Weighted clusters for a compass–Γ-type model on the kagome lattice with bonds across the hexagons, K = (−1, −1), Γ = −0.3

Spins 1/2 with Pauli matrices σ = (X, Y, Z) sit on the infinite kagome lattice with bonds across the hexagons. Its 2D cell has three sites (A1 to A3), and A2(1,−1) is A2 shifted by (1,−1) cells. Each cell's nine bonds form two symmetry classes:
class 1, K₁ = −1: x-bonds A1–A2(1,−1), A1–A3(0,−1), A2–A3(−1,0); y-bonds A1–A2, A1–A3, A2–A3 (making a connected net)
class 2, K₂ = −1: z-bonds A1–A1(1,0), A2–A2(0,1), A3–A3(1,−1) (diameters of the hexagons, making chains)
H = Σ K σᵞᵢσᵞⱼ + Γ Σ (σᵅᵢσᵝⱼ + σᵝᵢσᵅⱼ) counts each bond once, with Γ = −0.3. Here γ is the bond's own axis, and α and β are the other two. Bound the ground-state energy per site, e.

Bounds are rounded outwards (lower ones down, upper ones up). Unless stated otherwise, gaps and percentages come from the printed numbers.

Let k₁, k₂ be the means of ⟨σᵞσᵞ⟩ over each class and g₁, g₂ those of ⟨σᵅσᵝ + σᵝσᵅ⟩ over each class. Then e = −2k₁ − k₂ − 0.6 g₁ − 0.3 g₂. A symmetry that permutes the bonds' axes permutes X, Y and Z with them, by a rotation that includes time reversal if the permutation is odd. One bond is diagonal in Bell states, with levels 1, 1, −0.4, −1.6. Term by term, e ≥ −3 × 1.6 = −4.8000.

Any state bounds e from above. These repeat a unit along the given cell vectors, perhaps with commuting or disjoint gates on top, so that interval arithmetic can evaluate them on the infinite lattice.
optimized unit | repeated by | e ≤
three unentangled spins | (1,0) (0,1) | −1.6 + 10⁻⁶
three spins with 9 commuting gates exp(−iθSᶻSᶻ), one a bond, in local axes | (1,0) (0,1) | −1.8208
one 15-site cluster | (2,−3) (1,1) | −1.8271
one 15-site cluster joined by three 4-site gates | (2,−3) (1,1) | −1.9092

For Anderson's cluster bound, spread one cell's total couplings, −6 for k₁, −3 for k₂, −1.8 for g₁ and −0.9 for g₂, over the matching terms in a cluster, to make an operator W. Averaged over its symmetry copies, ⟨W⟩ = 3e in the ground state, so e ≥ λ/3 for its lowest eigenvalue λ. The weights can be tuned, and other terms added with weights that cancel over equivalent places, since neither changes that average. These are five of 36 clusters tried with tuned weights, each the best trade-off of bound and simplicity in its size range, except II, picked as a weaker contrast:
I, A1 with four of its six neighbours: A1, A2, A3, A2(1,−1), A1(−1,0)
II, a square with two of its twelve neighbours: A1, A2, A2(0,−1), A1(−1,0), A3(−1,0), A3(0,−1)
III, A1 with its six neighbours: A1, A1(1,0), A1(−1,0), A2, A3, A3(0,−1), A2(1,−1)
IV, A1 with its six neighbours and one further site: A1, A2, A3, A2(1,−1), A3(0,−1), A1(−1,0), A2(0,−1), A1(1,0)
V, a square with seven of its eleven neighbours: A1, A2, A2(0,−1), A3(0,−1), A2(1,−1), A1(−1,0), A3(−1,0), A3, A1(0,−1), A1(1,0), A3(1,−2)

The table has certified lower bounds on e, with the number of free weights in brackets. The gap is from a row's best bound to the best trial state's energy, relative to that energy's magnitude, 1.9092.
cluster | sites | bonds by class | equal weights | tuned weights | added pair terms | added four-site terms | gap | seconds
I | 5 | 4+1 | −2.8599 | −2.4991 (6) | −2.3999 (62) | −2.3920 (101) | 25% | 0.7
II | 6 | 6+3 | −2.6667 | none free | none free | none free | 40% | <0.1
III | 7 | 6+2 | −2.6222 | −2.2152 (2) | −2.1192 (20) | not run | 11% | 0.5
IV | 8 | 8+3 | −2.4628 | −2.1971 (18) | −2.0826 (217) | not run | 9.1% | 11
V | 11 | 12+5 | −2.2551 | −2.1203 (16) | not run | not run | 11% | 7
On IV, tuned weights close 48% of the gap from −2.4628 and added pair terms 21%. The 5 sites of I beat the 6 of II by 0.2747.

Number the sites of III from 1 to 7. Each row's terms share its weight evenly.
for | terms | equal weight | mean in a ground state of that W | tuned weight
k₁ | 1–4, 1–5, 1–6, 1–7 | −4 | 0.451 | −6.9
k₁ | 4–5, 6–7 | −2 | 0.962 | 0.9
k₂ | 1–2, 1–3 | −3 | 0.651 | −3
g₁ | 1–4, 1–5, 1–6, 1–7 | −1.2 | 0.289 | −1.5
g₁ | 4–5, 6–7 | −0.6 | 1.660 | −0.3
g₂ | 1–2, 1–3 | −0.9 | 0.935 | −0.9
Equal weights let k₁ be 0.451 on 1–4 but 0.962 on the equivalent 4–5. Tuning gives these two terms the weights −1.7 and 0.45, and both means become 0.468 in a mixture of the tuned W's lowest states. With these rounded weights, interval Cholesky factorization proves W ≥ −6.6457, so e ≥ −2.2153. The table's −2.2152 comes from a separate certificate, with the weights tuned to seven decimals.

That optimum still tells apart operators that the lattice makes equivalent. Added terms equalize the sets (a), (b) and (c) in turn, each the best of up to four tried, using five of the 18 further free weights.
set | added terms | mean just before its turn | weight
(a) | X₂Z₇, X₃Z₆, Y₂Z₅, Y₃Z₄ | 0.114 | −0.64
(a) | Z₃X₄, Z₂X₅, Z₃Y₆, Z₂Y₇ | 0.534 | −0.3
(a) | Z₄X₆, Z₅X₇, Y₄Z₆, Y₅Z₇ | 0.288 | 0.94
(b) | X₁Y₄, X₁Y₅, Y₁X₆, Y₁X₇ | 0.066 | −0.11
(b) | X₁Y₆, X₁Y₇, Y₁X₄, Y₁X₅ | 0.110 | −0.27
(b) | X₄Y₅, Y₄X₅, X₆Y₇, Y₆X₇ | 0.207 | 0.38
(c) | X₁X₄, X₁X₅, Y₁Y₆, Y₁Y₇ | 0.128 | −0.56
(c) | X₄X₅, Y₆Y₇ | 0.269 | 0.56
The six earlier weights are now −6.91, 0.91, −3, −1.72, −0.08, −0.9. With this rounding, W ≥ −6.4993, so e ≥ −2.1665, a gain of 0.0488. With unrounded weights, the three steps bring 63.4%, 9.4% and 27.2% of the gain. The table's −2.1192 comes from a separate certificate, with all 20 free weights tuned to seven decimals.

The best lower bound is the table's entry for IV with added pair terms, whose certificate isn't printed. So −2.0826 ≤ e ≤ −1.9092, which is 0.3092 to 0.4826 below the unentangled state's −1.6. Diagonalizing 15 sites with periods (2,−3) (1,1) gives an uncertified −1.9321.
uncertified mean | optimum of cluster IV | best trial state | difference × coefficient in e
k₁ | 0.4649 | 0.4325 | 0.0648
k₂ | 0.4771 | 0.3644 | 0.1127
g₁ | 0.7159 | 0.7972 | −0.0488
g₂ | 0.8200 | 0.6718 | 0.0445
The last column adds up to 0.1732, which differs from cluster IV's gap of 0.1734 owing to rounding.

Retuning cluster IV, without added terms, at other values of Γ gives these bounds, beside its uncertified means:
Γ | e ≥ | k₁ | k₂ | g₁ | g₂
−0.9 | −3.7141 | 0.47 | 0.43 | 0.83 | 0.95
−0.7 | −3.1958 | 0.47 | 0.47 | 0.84 | 0.90
−0.5 | −2.6887 | 0.47 | 0.50 | 0.83 | 0.84
−0.1 | −1.7344 | 0.49 | 0.53 | 0.81 | 0.54
0.1 | −1.7146 | 0.50 | 0.53 | −0.74 | −0.39
0.5 | −2.5387 | 0.48 | 0.50 | −0.74 | −0.68
Used as a trial state at another Γ, the original ground state has energy e + (2g₁ + g₂)(Γ + 0.3), which can't be below that row's bound. Since e ≤ −1.9092, Γ = −0.1 gives 2g₁ + g₂ ≥ (−1.7344 + 1.9092)/0.2 ≥ 0.874 and Γ = −0.9 gives 2g₁ + g₂ ≤ (−3.7141 + 1.9092)/(−0.6) ≤ 3.009.